Zero-point isotope shift between ¹²C¹⁴N and ¹³C¹⁴N

The ²Σ⁺ state of ¹²C¹⁴N, not rotating and with electron spin ignored, is modelled in cm⁻¹ on the whole line by

H = −12.6259 d²/dx² + V, V = 83900y² − 2000y³ − 2000y⁵, y = 1 − e⁻ˣ < 1.

Here x = 2.2(r − 1.178) for a bond length r in Å, and the reduced mass 6.46219 u gives the kinetic coefficient K = 12.6259. V was fitted to CCSD(T)/def2-TZVPP energies from 0.99 to 1.45 Å (rms error 8 cm⁻¹ about its unrounded minimum) and made to keep a single well outside that range; the rounded numbers define H.

For ¹³C¹⁴N (reduced mass 6.74236 u) V is the same and K = 12.1012. With E(K) the lowest eigenvalue, bound Δ = E(12.6259) − E(12.1012), and the rms spread of r in ¹²C¹⁴N. All claims are about this model, not about experiment.

Bounds, including derived ones and any figure marked "at least", are rounded outwards (lower ones down, upper ones up). Percentages of Δ come from the printed bounds, and ⟨V⟩ is the printed upper bound less the kinetic energy.

Sturm's theorem gives V ≥ 79900y², a Morse curve, so at each K used below

E(K) ≥ √(79900K) − K/4.

This is 1001.2 for ¹²C¹⁴N and 980.2 for ¹³C¹⁴N. The state exp(−px − be⁻ˣ) has kinetic energy Kp/2. For ¹²C¹⁴N, p = 80.98 and b = 81.5 give 511.22269 and ⟨V⟩ ≈ 514.77302, so E ≤ 1025.99571, with energy variance 6.749. For ¹³C¹⁴N, p = 82.78 and b = 83.3 give 500.86867 and ⟨V⟩ ≈ 503.64839, so E ≤ 1004.51706, with energy variance 5.984. From V ≥ 79900y², the next levels are at least 2984 and 2922. Temple's inequality subtracts 6.749/1958.0 and 5.984/1917.5, leaving the lower bounds 1025.99226 and 1004.51393.

Subtracting gives −4 ≤ Δ ≤ 46 with the Morse bound, which does not even fix the sign. But H is linear in K, so E(K) is concave, and the slope Δ/0.5247 lies between those of chords reaching a distance h further out on either side, to fictitious masses. Errors in E are then multiplied by 0.5247/h, while curvature costs more as h grows. With h = 6, the Morse formula gives E(18.6259) ≥ 1215.2 and E(6.1012) ≥ 696.6, so

(1215.2 − 1025.99571)/6 ≤ Δ/0.5247 ≤ (1004.51706 − 696.6)/6, or 16 ≤ Δ ≤ 27.

The table repeats this with three grades of bound on E, each also calculated at the fictitious masses. The last multiplies the trial state by a sextic in y (5 ms per mass), which gives [1025.994621, 1025.994622] and [1004.516016, 1004.516017] for the two real ones.

Δ from | Morse | Temple | Temple, 7 functions
subtraction | [−4, 46] | [21.4752, 21.4818] | [21.478604, 21.478606]
h = 6 | [16, 27] | [19.1, 25.5] | [19.1, 25.5]
h = 2 | [13, 29] | [20.4, 22.7] | [20.4, 22.7]
h = 0.5 | [−6, 47] | [21.04, 21.95] | [21.04, 21.95]
h = 0.1 | [−110, 149] | [21.19, 21.78] | [21.20, 21.76]
h = 0.02 | [−630, 659] | [21.15, 21.81] | [21.24, 21.72]

With the Morse bound, chords at h = 6 narrow the width from 233% of Δ to 51%. With Temple's, subtraction (0.031% of Δ) beats the best chords (2.7%, at h = 0.1). With 7 functions, subtraction (9.3×10⁻⁶% of Δ) beats the best chords (2.2%, at h = 0.02). The table's best ends give 21.478604 ≤ Δ ≤ 21.478606 cm⁻¹. The harmonic rule √83900·(√12.6259 − √12.1012) = 21.61299 is too high by at least 0.13; less the Morse term 0.5247/4 it is 21.48182, too high by at least 0.0032.

The slope dE/dK is ⟨−d²/dx²⟩. Chords to K = 12.6259 ± 0.01, with 11 functions, put it between 40.4944 and 40.5107, so Heisenberg's inequality gives Var x ≥ 1/(4·40.5107). In the other direction, the sum rule Σₙ(Eₙ − E₀)|x₀ₙ|² = 12.6259 gives Var x ≤ 12.6259/(E₁ − E₀). From V ≥ 79900y², E₂ ≥ 4943, and Lehmann's method with 10 functions proves E₁ − E₀ ≥ 2032.25. Dividing by the scale 2.2 Å⁻¹, the rms spread of r in ¹²C¹⁴N lies in [3.570, 3.583] pm. A grid solution has 3.577 pm, with 0.65% of the sum rule beyond n = 1 (both uncertified). The harmonic value 3.5599 pm is too low by at least 0.010 pm.

Gaps and ratios use the printed bounds unless stated. Intermediate decimals and uncertified values are each rounded from full precision.